Free energy of a lattice gas with plaquette interactions

Each site of the infinite square lattice is empty (0) or occupied (1). Every 2×2 block has Boltzmann weight 2 with one particle or just an adjacent pair; 1 with three particles or four particles; and is otherwise forbidden. Bound κ = lim Z^(1/N), where Z sums these weights on a rectangle of N sites with free boundaries. The free energy per site is −kT ln κ.

Bounds are rounded outwards (lower ones down, upper ones up), and the gaps between them come from the printed numbers.

Let λₙ and μₙ be the growth factors of Z per row on an open strip and on a cylinder, with rows of n sites. Building Z column by column instead uses a matrix S that is symmetric, because the weights are mirror symmetric. Rayleigh's principle for S, with half of a strip as trial vector, gives κ^(n−m) ≥ λₙ/λₘ for odd m < n, and tr Sⁿ gives κⁿ ≤ μₙ for even n (Calkin–Wilf).

Each growth factor is the top eigenvalue of a transfer matrix T. Rows equivalent under spatial symmetry form one class. Entry (i, j) sums the weights of all rows of class j that can follow one of class i. Rows that are forbidden, or that nothing can follow, are left out.

Strip of 1, on 0, 1: T = [1 1; 1 1], so λ₁ = 2.
Strip of 2, on 00, 01, 11: T = [0 4 2; 2 2 1; 2 2 1] has the characteristic factor x² − 3x − 12, so λ₂ = (3 + √57)/2 ≈ 5.2749.
Cylinder of 2, joined both ways round, on 00, 01, 11: T = [0 8 4; 4 4 1; 4 2 1] has the characteristic factor x³ − 5x² − 46x + 32, so μ₂ ≈ 9.4913.
Strip of 3, on 000, 001, 010, 011, 101, 111: T = [0 0 4 8 4 4; 0 4 0 2 4 2; 4 0 4 4 0 1; 4 2 2 3 0 1; 4 8 0 0 4 1; 4 4 1 2 1 1] has the characteristic factor x³ − 8x² − 101x + 126, so λ₃ ≈ 14.404.
Cylinder of 3, on 000, 001, 011, 111: T = [0 0 24 8; 0 0 8 2; 8 8 4 1; 8 6 3 1], so μ₃ ≈ 20.743.
Strip of 4, on 0000, 0001, 0010, 0011, 0101, 0110, 0111, 1001, 1011, 1111: T = [0 0 0 0 16 8 16 0 16 8; 0 0 8 8 8 0 4 0 12 4; 0 8 0 0 8 4 6 0 4 2; 0 8 0 0 4 2 4 4 4 2; 8 8 8 4 8 0 2 0 4 1; 8 0 8 4 0 4 4 0 0 1; 8 4 6 4 2 2 3 0 1 1; 0 0 0 8 0 0 0 0 8 2; 8 12 4 4 4 0 1 4 4 1; 8 8 4 4 2 1 2 2 2 1] maps (20, 13, 10, 8, 15, 9, 10, 5, 14, 11) to (784, 516, 398, 320, 583, 359, 407, 198, 545, 444), so 583/15 ≤ λ₄ ≤ 407/10. Numerically, λ₄ ≈ 39.483.
Cylinder of 4, on 0000, 0001, 0011, 0101, 0111, 1111: T = [0 0 0 32 64 16; 0 16 0 16 20 4; 0 0 8 0 8 2; 16 32 0 16 8 1; 16 20 8 4 5 1; 16 16 8 2 4 1] maps (33, 17, 3, 25, 17, 15) to (2128, 1072, 190, 1623, 1092, 957), so 1072/17 ≤ μ₄ ≤ 1623/25. Numerically, μ₄ ≈ 64.169.

Each eigenvalue lies between a Rayleigh quotient and the largest ratio (Tv)ᵢ/vᵢ of a positive vector (Collatz–Wielandt), and what follows uses those enclosures unrounded, or the exact values. The table skips some odd n, takes the best m, and gives the least gap so far in ln κ over the estimated entropy, Δ ≈ 0.41 per site.
n | m | κ ≥ | κ ≤ | gap/Δ | time
2 | 1 | 2.6374 | 3.0808 | 38% | <0.01 s
3 | 1 | 2.6836 | – | 34% | <0.01 s
4 | 3 | 2.7410 | 2.8303 | 7.8% | <0.01 s
5 | 3 | 2.7458 | – | 7.4% | <0.01 s
6 | 5 | 2.7498 | 2.7834 | 3.0% | <0.01 s
8 | 7 | 2.7518 | 2.7679 | 1.4% | <0.01 s
10 | 7 | 2.7528 | 2.7613 | 0.75% | 0.01 s
12 | 9 | 2.7532 | 2.7581 | 0.43% | 0.05 s
14 | 11 | 2.7533 | 2.7563 | 0.27% | 0.2 s
15 | 13 | 2.7535 | – | 0.25% | 0.1 s
16 | 11 | 2.7534 | 2.7553 | 0.16% | 0.8 s

Parity matters here: μ₃^(1/3) = 2.7476 is below κ.

Altogether 2.7535 ≤ κ ≤ 2.7553, so 1.01287 ≤ ln κ ≤ 1.01353. With all weights raised to the powers 1 ∓ 0.1, μ₁₆ gives κ ≤ 2.5948 and κ ≤ 2.9298. As ln κ is convex in that power, chords to κ ≥ 2.7535 bound its slope, the mean log weight per site: 0.593 ≤ ⟨ln w⟩ ≤ 0.621. So the entropy has 0.391 ≤ ln κ − ⟨ln w⟩ ≤ 0.421.